Bounds on the charge gap of an 11-site piece of the triangular lattice in the Hubbard model

The sites, with one orbital each, lie on a triangular grid:

         1
   2   3   4   5   6   7
 8   9      10      11

The 15 nearest-neighbour bonds are 2–3–4–5–6–7, 8–9, 1–3, 1–4, 2–8, 2–9, 3–9, 4–10, 5–10, 6–11 and 7–11. The Hamiltonian is H = −t Σ hᵢⱼ + U Σ nᵢ↑nᵢ↓, where hᵢⱼ = Σσ (c†ᵢσ cⱼσ + h.c.) hops along a bond. Here t = −1 and U = 2, so energies are in units of |t|.

E(N) is the lowest energy of this finite lattice model with N electrons and any spin. We bound Δ = E(12) + E(10) − 2E(11).

Bounds are rounded outwards (lower ones down, upper ones up). Differences and percentages come from the printed numbers.

The one-electron levels are −1.958, −1.714, −1.365, −1 (twice), −0.575, −0.472, 0.848, 1.877, 2.358 and 3.002, so 11 free electrons leave an open shell, with one in the orbital at −0.575. Site by site, the frontier orbital is (0.50, −0.18, −0.34, 0.05, 0.14, 0.20, −0.12, 0.62, −0.18, −0.33, −0.12) at −0.575.

energy | N = 10 | N = 11 | N = 12 | second difference
free electrons | −14.074 | −14.649 | −15.224 | 0.000
least interaction energy | 0 | 0 | 2 | 2
best determinant found (upper bounds) | −9.564 | −9.228 | −8.818 | 0.074
Lanczos vector (upper bounds) | −10.116 | −9.841 | −9.361 | 0.205

The Lanczos vectors have spins 0, 1/2 and 0. To prove Δ > 0, lower bounds on E(10) and E(12) must add up to more than 2×(−9.841) = −19.682. For each N we minimize ⟨H⟩ over moments for which ⟨A†B⟩ is a positive semidefinite matrix and ⟨A†(Σnᵢ − N)⟩ = 0, averaging over the four permutations of the sites that preserve H, and verify the dual solution in interval arithmetic. For N = 11 every multiplet has a member with total Sᶻ = ½, so that is fixed too. Rung 0 draws A and B from 1, cᵢσ, nᵢ, nᵢ↑nᵢ↓, cᵢ↑cᵢ↓ and the spins Sᵢ, and each later rung adds a family, all together with adjoints, spin-rotated images and i ↔ j.

rung | added | most moments | seconds | E(10) ≥ | E(11) ≥ | E(12) ≥ | Δ ≥ | Δ ≤
0 | – | 515 | 0.2 | −13.711 | −14.158 | −13.151 | −7.180 | 8.839
1 | nᵢ↓cᵢ↑ on the 11 sites | 739 | 0.4 | −11.225 | −10.921 | −10.269 | −1.812 | 2.365
2 | Sᶻᵢcⱼ↑ + S⁻ᵢcⱼ↓ on the 15 bonds | 1847 | 3.4 | −10.437 | −10.132 | −9.614 | −0.369 | 0.787
3 | Sᶻᵢcₖ↑ + S⁻ᵢcₖ↓ on the 13 pairs i, k two bonds apart | 3608 | 18 | −10.334 | −10.034 | −9.537 | −0.189 | 0.591

No rung decides the sign of Δ, which the trial states put at 0.205. The last brackets on the three energies are 0.218, 0.193 and 0.176 wide, which makes that on Δ 0.780 wide, or 380% of the trial states' |Δ|.

Rung 2 gives these bounds when it is told less about the sector.

rung 2 with | E(10) ≥ | E(11) ≥ | E(12) ≥ | Δ ≥ | Δ ≤
no condition on Sᶻ | −10.437 | −10.154 | −9.614 | −0.369 | 0.831
only ⟨Σnᵢ⟩ = N | −10.437 | −10.154 | −9.614 | −0.369 | 0.831

These are some of the last rung's uncertified moments, with the symmetry-averaged trial states' in brackets.

moment | N = 10 | N = 11 | N = 12
⟨n₁⟩ | 0.880 (0.831) | 0.966 (0.925) | 1.031 (1.035)
⟨n₂⟩ | 0.892 (0.840) | 1.094 (1.240) | 1.258 (1.257)
⟨n₃⟩ | 0.950 (0.922) | 1.037 (1.041) | 1.078 (1.085)
⟨n₄⟩ | 1.049 (1.049) | 1.088 (1.065) | 1.139 (1.139)
⟨n₅⟩ | 0.841 (0.839) | 0.888 (0.841) | 0.978 (0.971)
⟨n₆⟩ | 0.819 (0.795) | 0.884 (0.800) | 1.006 (1.008)
⟨n₇⟩ | 0.980 (1.061) | 1.058 (1.062) | 1.135 (1.146)
Σ⟨nᵢ↑nᵢ↓⟩ | 1.273 (1.379) | 1.814 (2.010) | 2.467 (2.572)

Around other electron numbers, rung 2 gives:

N | E(N) ≥ | E(N) ≤ | Δ ≥ | trial Δ | Δ ≤
7 | −9.627 | −9.441 | – | – | –
8 | −10.247 | −10.086 | 0.071 | 0.585 | 0.907
9 | −10.474 | −10.146 | −0.392 | 0.090 | 0.746
10 | −10.437 | −10.116 | −0.374 | 0.245 | 0.887
11 | −10.132 | −9.841 | −0.369 | 0.205 | 0.787
12 | −9.614 | −9.361 | −0.177 | 0.282 | 0.788
13 | −8.767 | −8.599 | −0.213 | 0.104 | 0.440
14 | −7.797 | −7.733 | 1.105 | 1.335 | 1.463
15 | −5.594 | −5.532 | – | – | –